Partition function of an Ising spin glass on a random cubic graph

Spins σ = ±1 on sites a to n have H = −ΣJσσ′ over 21 bonds.
J = 1: ac, bd, ci, dm, fl, gk, hj
J = −1: ae, al, fg, fn, gi, in, jk, ln
J = 3: bh, km
J = −3: be, ce, dj, hm
Bound ln Z at kT = 4.

Bounds are rounded outwards (lower ones down, upper ones up), and the gaps between them come from the printed numbers.

As a trial state, keep only the tree ac, be, bh, ce, dj, fl, fn, gi, gk, hm, in, jk, km. Correlations multiply along it, with t₁ = tanh(1/4) = 0.2449 and t₃ = tanh(3/4) = 0.6351, so the other bonds' J⟨σσ⟩ are: ae via c, t₁t₃; al via cebhmkginf, −t₁⁶t₃⁵; bd via hmkj, −t₁t₃⁴; ci via ebhmkg, t₁²t₃⁵; dm via jk, t₁t₃²; fg via ni, t₁³; hj via mk, t₁t₃²; ln via f, t₁². Gibbs–Bogoliubov adds (t₁² + t₁t₃ + t₁³ + 2t₁t₃² − t₁t₃⁴ + t₁²t₃⁵ − t₁⁶t₃⁵)/T to 14 ln 2 + 7 ln cosh(1/4) + 6 ln cosh(3/4), so ln Z ≥ 11.568. Retuning the tree's correlations gives 11.605, with jk moving most, to −0.41.

If a random tree contains each bond with probability ρ, then H is the mean of tree models with couplings J/ρ, and convexity bounds ln Z from above. With the two trees
ac, be, bh, ce, ci, dj, fg, fl, fn, gi, hj, hm, km
ae, al, bd, be, ce, dm, fl, gk, hm, in, jk, km, ln
equally likely, ln Z ≤ 14 ln 2 + 7 ln cosh(1/2) + 4 ln cosh(3/4) + ln cosh(3/2) + ln cosh(1/4) ≤ 12.465. Weighting all spanning trees by Π|J| makes ρ = |J| times the effective resistance: it runs from about 0.41 on dm to about 0.90 on be. The unrounded values give 12.422.

Any n sites can hold Σρ ≤ n − 1, and within that limit the best ρ evens out |J|/ρ. Taking the densest part each time, and then contracting it, gives the bonds among b, d, h, j, k, m, with Σ|J| = 16 for five tree bonds; then be, ce, with Σ|J| = 6 for two tree bonds; then ac, ae, with Σ|J| = 2 for one tree bond; then the rest, with Σ|J| = 9 for five tree bonds. So ln Z ≤ 14 ln 2 + 5 ln cosh(4/5) + 2 ln cosh(3/4) + ln cosh(1/2) + 5 ln cosh(9/20) ≤ 12.285, whatever the signs.

Splitting Z by the relative signs of some spins merges them into one, which feels the sum of their fields. Each line bounds one branch's ln Z with its own best ρ, after any constant ΣJσσ′/T among the merged spins.
b = m: field 2d − 3e + 3k; 13 ln 2 + 5 ln cosh(3/4) + ln cosh(1/2) + 5 ln cosh(9/20) + ln cosh(1/4) ≤ 10.944
b = −m: field −3e + 6h − 3k; 13 ln 2 + ln cosh(3/2) + 4 ln cosh(3/4) + 2 ln cosh(1/2) + 5 ln cosh(9/20) ≤ 11.630
b = m = j: field −d − 3e + h + 2k; 12 ln 2 + 2 ln cosh(3/4) + 2 ln cosh(1/2) + 5 ln cosh(9/20) + 2 ln cosh(1/4) ≤ 9.6265
b = m = −j: field 5d − 3e − h + 4k; 12 ln 2 + ln cosh(5/4) + ln cosh(1) + 2 ln cosh(3/4) + ln cosh(1/2) + 5 ln cosh(9/20) + ln cosh(1/4) ≤ 10.5449
b = −m = j: field −3d − 3e + 7h − 4k; 12 ln 2 + ln cosh(7/4) + ln cosh(1) + 3 ln cosh(3/4) + ln cosh(1/2) + 5 ln cosh(9/20) ≤ 11.2231
b = −m = −j: field 3d − 3e + 5h − 2k; 12 ln 2 + ln cosh(5/4) + 3 ln cosh(3/4) + 2 ln cosh(1/2) + 5 ln cosh(9/20) ≤ 10.4586
The table sums Z over these branches and those of further splits, giving each its own retuned tree for the lower bound. The spins are picked greedily for the upper bound, in an untimed search. Gaps are relative to ln Z − 14 ln 2, which by enumeration is 2.082.
spins merged | ln Z ≥ | ln Z ≤ | gap | time
bm | 11.638 | 12.038 | 19% | 0.1 s
bmj | 11.654 | 12.001 | 17% | 0.2 s
bmjc | 11.673 | 11.980 | 15% | 0.4 s
bmjcg | 11.714 | 11.910 | 9.4% | 0.6 s
bmjcgl | 11.762 | 11.845 | 4.0% | 0.8 s
bmjcgln | 11.784 | 11.790 | 0.29% | 0.6 s
bmjcglna | 11.785 | 11.786 | 0.048% | 0.4 s

Of two rings of 3 bonds, none is frustrated; of six rings of 4 bonds, bdjh and bdmh are frustrated. Enumeration gives the levels −29 (×2), −27 (×8), −25 (×12), −23 (×30), … and ln Z = 11.786. Bethe's choice ρ = 1 gives 11.718, which the bounds already show to be too low. At other temperatures, without branching, ln Z is bounded as follows.
T | tree ≥ | exact | reweighted ≤
16 | 9.82 | 9.84 | 9.88
8 | 10.18 | 10.24 | 10.39
2 | 16.64 | 16.93 | 18.39
1 | 30.10 | 30.23 | 33.86